A donor with 19 nuclei, in a field

An electron spin 1/2 has H = 50 Sᶻ + Σ A S·I (model values, MHz) with 1 × ⁷⁵As (I = 3/2, A = 20), 6 × ²⁹Si (I = 1/2, A = 15), 6 × ²⁹Si (I = 1/2, A = 4) and 6 × ²⁹Si (I = 1/2, A = 3). Bound the lowest energy E at M = Sᶻ + Σ Iᶻ = −7, 0 and 8.

Bounds are rounded outwards (lower ones down, upper ones up), and the pieces' minima and the coefficients in Hψ/ψ are rounded down. Gains and percentages come from the printed bounds.

A star of bonds has no sign problem, so by Perron–Frobenius each group's total spin K is maximal in the lowest state, K = (3/2, 3, 3, 3). Give each a piece A S·K + βSᶻ − μm, with m = Sᶻ + Kᶻ. These sum to H − μM if Σβ = 50 + 3μ, and then E ≥ μM + the sum of their minima. Their lower Breit–Rabi levels are −A/4 − μm − ½√(A²(K+½)² + 2Aβm + β²), or AK/2 ± β/2 − μm in the stretched states m = ±(K+½). With μ = 0, β = (29, 14, 4, 3) gives E ≥ −35.005 − 35.382 − 9.545 − 7.159 = −87.091 at every M.

Barta's bound is E ≥ min Hψ/ψ for any ψ > 0, with the off-diagonal elements made negative. View a group as 2K qubits with n up, and take ψ = Π zⁿ. To the diagonal energy, flip-flops add −Σ|A|z(2K − n)/2 with the electron up, and −Σ|A|n/(2z) with it down.

M = −7. The basis state Sᶻ = 1/2, Kᶻ = (−3/2, −3, −3, 0) gives E ≤ (50 − 20×3/2 − 15×3 − 4×3)/2 = −18.5. With μ = −2.5 the minima are:
  A = 20, β = 9.5, at m = −1: −5 − 2.5 − ½√(40² − 380 + 9.5²) ≥ −25.599
  A = 15, β = 17, at m = −1/2: −3.75 − 1.25 − ½√(52.5² − 255 + 17²) ≥ −31.412
  A = 4, β = 9, at m = −5/2: −1 − 6.25 − ½√(14² − 180 + 9²) ≥ −12.175
  A = 3, β = 7, at m = −5/2: −0.75 − 6.25 − ½√(10.5² − 105 + 7²) ≥ −10.683
So E ≥ −25.599 − 31.412 − 12.175 − 10.683 + 17.5 = −62.369. With z = (0.8, 0.5, 0.098, 0.072), Hψ/ψ is at least:
  electron up, Σn = 3: −71.324 + 18n₁ + 11.25n₂ + 2.196n₃ + 1.608n₄, least at (0, 0, 0, 3): −66.5
  electron down, Σn = 4: 23 − 22.5n₁ − 22.5n₂ − 22.409n₃ − 22.334n₄, least at (3, 1, 0, 0): −67
So E ≥ −67 by Barta. Diagonalizing 54 states certifies [−48.043, −48.042], with ⟨Kᶻ⟩ ≈ (−0.37, −1.13, −2.67, −2.80).

M = 0. The basis state Sᶻ = −1/2, Kᶻ = (3/2, 3, −1, −3) gives E ≤ −(50 + 20×3/2 + 15×3 − 4×1 − 3×3)/2 = −56. With μ = −1.7 the minima are:
  A = 20, β = 7.2, at m = 1: −5 + 1.7 − ½√(40² + 288 + 7.2²) ≥ −25.322
  A = 15, β = 13.1, at m = 3/2: −3.75 + 2.55 − ½√(52.5² + 589.5 + 13.1²) ≥ −30.854
  A = 4, β = 13.3, at m = −3/2: −1 − 2.55 − ½√(14² − 159.6 + 13.3²) ≥ −10.853
  A = 3, β = 11.3, at m = −5/2: −0.75 − 4.25 − ½√(10.5² − 169.5 + 11.3²) ≥ −9.137
So E ≥ −25.322 − 30.854 − 10.853 − 9.137 = −76.166. With z = (1.37, 1.37, 1.37, 1), Hψ/ψ is at least:
  electron up, Σn = 10: −151.19 + 23.7n₁ + 17.775n₂ + 4.74n₃ + 3n₄, least at (0, 0, 4, 6): −114.23
  electron down, Σn = 11: 23 − 17.3n₁ − 12.975n₂ − 3.46n₃ − 3n₄, least at (3, 6, 2, 0): −113.67
So E ≥ −114.23 by Barta. Diagonalizing 284 states certifies [−64.90, −64.89], with ⟨Kᶻ⟩ ≈ (1.04, 1.99, −0.80, −1.88).

M = 8. The basis state Sᶻ = −1/2, Kᶻ = (3/2, 3, 3, 1) gives E ≤ −(50 + 20×3/2 + 15×3 + 4×3 + 3×1)/2 = −70. With μ = −0.8 the minima are:
  A = 20, β = 23, at m = 1: −5 + 0.8 − ½√(40² + 920 + 23²) ≥ −31.809
  A = 15, β = 9, at m = 5/2: −3.75 + 2 − ½√(52.5² + 675 + 9²) ≥ −31.383
  A = 4, β = 7.6, at m = 3/2: −1 + 1.2 − ½√(14² + 91.2 + 7.6²) ≥ −9.087
  A = 3, β = 8, at m = 3/2: −0.75 + 1.2 − ½√(10.5² + 72 + 8²) ≥ −7.397
So E ≥ −31.809 − 31.383 − 9.087 − 7.397 − 6.4 = −86.076. With z = (4.27, 6.03, 25.4, 34.1), Hψ/ψ is at least:
  electron up, Σn = 18: −1034.15 + 52.7n₁ + 52.725n₂ + 52.8n₃ + 52.65n₄, least at (3, 6, 3, 6): −85.4
  electron down, Σn = 19: 23 − 12.342n₁ − 8.744n₂ − 2.079n₃ − 1.544n₄, least at (3, 6, 6, 4): −85.14
So E ≥ −85.4 by Barta. Diagonalizing 30 states certifies [−75.612, −75.611], with ⟨Kᶻ⟩ ≈ (1.42, 2.85, 2.50, 1.68).

Each bound's distance from the upper end of E's enclosure, relative to that end's gain below the basis state. The last two bounds optimize a log ψ that is quadratic in the n's:
M | gain | pieces | Barta | quadratic, lower | quadratic, upper
−7 | 29.542 | 48% | 64% | −48.18 (0.47%) | −48.041 (<0.01%)
0 | 8.89 | 127% | 555% | −67.80 (33%) | −64.79 (1.1%)
8 | 5.611 | 187% | 174% | −76.31 (12%) | −75.584 (0.48%)